Handy–Bessis bounds for the well 0.25 exp(2x) + 6 exp(x) + 4 exp(−x) + 0.25 exp(−2x)

A particle on the whole line has H = p² + V, with V = 0.25 exp(2x) + 6 exp(x) + 4 exp(−x) + 0.25 exp(−2x) and ħ = 2m = 1. Bound the lowest level, E₀.

Bounds, including derived ones, are rounded outwards (lower ones down, upper ones up). Widths and widening factors come from the printed numbers.

In z = eˣ the potential is 0.25z² + 6z + 4z⁻¹ + 0.25z⁻², and a prime is d/dx = z d/dz. The lowest state has no node, so μₜ = ∫zᵗψ dx are the moments of a positive measure. For a test function h, (H − E)h = R with
  R = −h″ + (0.25z² + 6z + 4z⁻¹ + 0.25z⁻² − E)h.
At E = E₀, ∫Rψ dx = 0. Taking h = zᵗ for any integer t gives
  0.25μₜ₊₂ + 6μₜ₊₁ − [t² + E]μₜ + 4μₜ₋₁ + 0.25μₜ₋₂ = 0
With μ₀ = 1, in terms of E, μ₁, μ₋₁ and μ₂,
  μ₋₂ = 4E − 24μ₁ − 16μ₋₁ − μ₂
  μ₋₃ = −24 − 64E + 383μ₁ + 260μ₋₁ + 4Eμ₋₁ + 16μ₂
  μ₃ = −16 + 4μ₁ + 4Eμ₁ − μ₋₁ − 24μ₂
  μ₋₄ = 383 + 1088E + 16E² − 6512μ₁ − 96Eμ₁ − 4440μ₋₁ − 128Eμ₋₁ − 272μ₂ − 4Eμ₂

Their Hankel matrix must be positive, also when weighted by z. Where that fails, some h has R > 0, which the integral above forbids at E₀. At E = 11.6,
  h = z² − 6z + 12.2 − 4.6z⁻¹ + 0.6z⁻²
  h″ = 4z² − 6z − 4.6z⁻¹ + 2.4z⁻²
  R = 0.25z⁴ + 4.5z³ − 48.55z² + 151.65z − 192.72 + 108.86z⁻¹ − 24.71z⁻² + 1.25z⁻³ + 0.15z⁻⁴
R is positive for z > 0, with minimum 0.19 at z ≈ 0.832. As h > 0 too, the local energy E + R/h exceeds E, and E₀ > 11.6 (Barta).
At E = 12.2,
  h = z⁴ − 25z³ + 220z² − 790z + 1272.5 − 669z⁻¹ + 166z⁻² − 20z⁻³ + z⁻⁴
  h″ = 16z⁴ − 225z³ + 880z² − 790z − 669z⁻¹ + 664z⁻² − 180z⁻³ + 16z⁻⁴
  R = 0.25z⁶ − 0.25z⁵ − 123.2z⁴ + 1656.5z³ − 8085.625z² + 18769.5z − 22602 + 14714.3z⁻¹ − 5166.825z⁻² + 926.75z⁻³ − 66.7z⁻⁴ − z⁻⁵ + 0.25z⁻⁶
R is positive for z > 0, with minimum 1.2 at z ≈ 0.807. Also h > 0, so E₀ > 12.2.
At E = 16,
  h = z³ − 13z² + 61z − 105 + 48z⁻¹ − 8z⁻² + 0.5z⁻³
  h″ = 9z³ − 52z² + 61z + 48z⁻¹ − 32z⁻² + 4.5z⁻³
  R = 0.25z⁵ + 2.75z⁴ − 87.75z³ + 603.75z² − 1706.75z + 2206.75 − 1268.625z⁻¹ + 328.75z⁻² − 32.5z⁻³ + 0.125z⁻⁵
R is positive for z > 0, with minimum 2.0 at z ≈ 1.96. Here h changes sign at z ≈ 0.325 and 2.52. Kept only where h < 0, so that hR < 0, the test function is a trial state of energy below E, so E₀ < 16.
The table has the best bounds found as more moments are used, each with an exactly checked h. Diagonalization guides the search for E. The interval's width is relative to the first excitation energy, E₁ − E₀ ≈ 5.25.

moments | matrix size | E₀ | width | seconds
z⁻² to z² | 3 | ≥ 10.3 | — | 0.03
z⁻³ to z³ | 4 | ≥ 10.3 | — | 0.03
z⁻⁴ to z⁴ | 5 | ≥ 11.6 | — | 0.03
z⁻⁵ to z⁵ | 6 | [11.6, 14.9] | 0.63 | 0.04
z⁻⁶ to z⁶ | 7 | [12.38, 14.9] | 0.48 | 0.05
z⁻⁷ to z⁷ | 8 | [12.38, 13.29] | 0.17 | 0.06
z⁻⁸ to z⁸ | 9 | [12.68, 13.29] | 0.12 | 0.07
z⁻¹⁰ to z¹⁰ | 11 | [12.79, 13.00] | 0.040 | 0.1
z⁻¹² to z¹² | 13 | [12.841, 12.912] | 0.014 | 0.2
z⁻¹⁴ to z¹⁴ | 15 | [12.857, 12.885] | 0.0053 | 0.2
z⁻¹⁶ to z¹⁶ | 17 | [12.8631, 12.875] | 0.0023 | 0.3

With moments from z⁻¹⁰ to z¹⁰: leaving out the matrix weighted by z widens the interval to [10.7, 17.4], by a factor of 32.

Let E* be the lowest level for V = 0.25 exp(2x) + 3 exp(x) + 4 exp(−x) + 0.25 exp(−2x). With test functions h,
  R = −h″ + (0.25z² + 3z + 4z⁻¹ + 0.25z⁻² − E)h
  0.25μₜ₊₂ + 3μₜ₊₁ − [t² + E]μₜ + 4μₜ₋₁ + 0.25μₜ₋₂ = 0
  μ₋₂ = 4E − 12μ₁ − 16μ₋₁ − μ₂
  μ₋₃ = −12 − 64E + 191μ₁ + 260μ₋₁ + 4Eμ₋₁ + 16μ₂
  μ₃ = −16 + 4μ₁ + 4Eμ₁ − μ₋₁ − 12μ₂
At E = 8.5,
  h = z² − 10z + 31.6 − 13.7z⁻¹ + 2z⁻²
  h″ = 4z² − 10z − 13.7z⁻¹ + 8z⁻²
  R = 0.25z⁴ + 0.5z³ − 34.6z² + 190.375z − 348.95 + 260.05z⁻¹ − 71.9z⁻² + 4.575z⁻³ + 0.5z⁻⁴
R is positive for z > 0, with minimum 0.39 at z ≈ 1.10. Also h > 0, so E* > 8.5.
At E = 12,
  h = z³ − 17z² + 106z − 243 + 135z⁻¹ − 27z⁻² + 2z⁻³
  h″ = 9z³ − 68z² + 106z + 135z⁻¹ − 108z⁻² + 18z⁻³
  R = 0.25z⁵ − 1.25z⁴ − 45.5z³ + 533.25z² − 2141z + 3734 − 2781z⁻¹ + 917.25z⁻² − 116.25z⁻³ + 1.25z⁻⁴ + 0.5z⁻⁵
R is positive for z > 0, with minimum 3.5 at z ≈ 0.482. Here h changes sign at z ≈ 0.377 and 3.57, so E* < 12.
Moments from z⁻¹⁶ to z¹⁶ put E* in [9.6631, 9.673], and E* − E₀ in [−3.2119, −3.1901].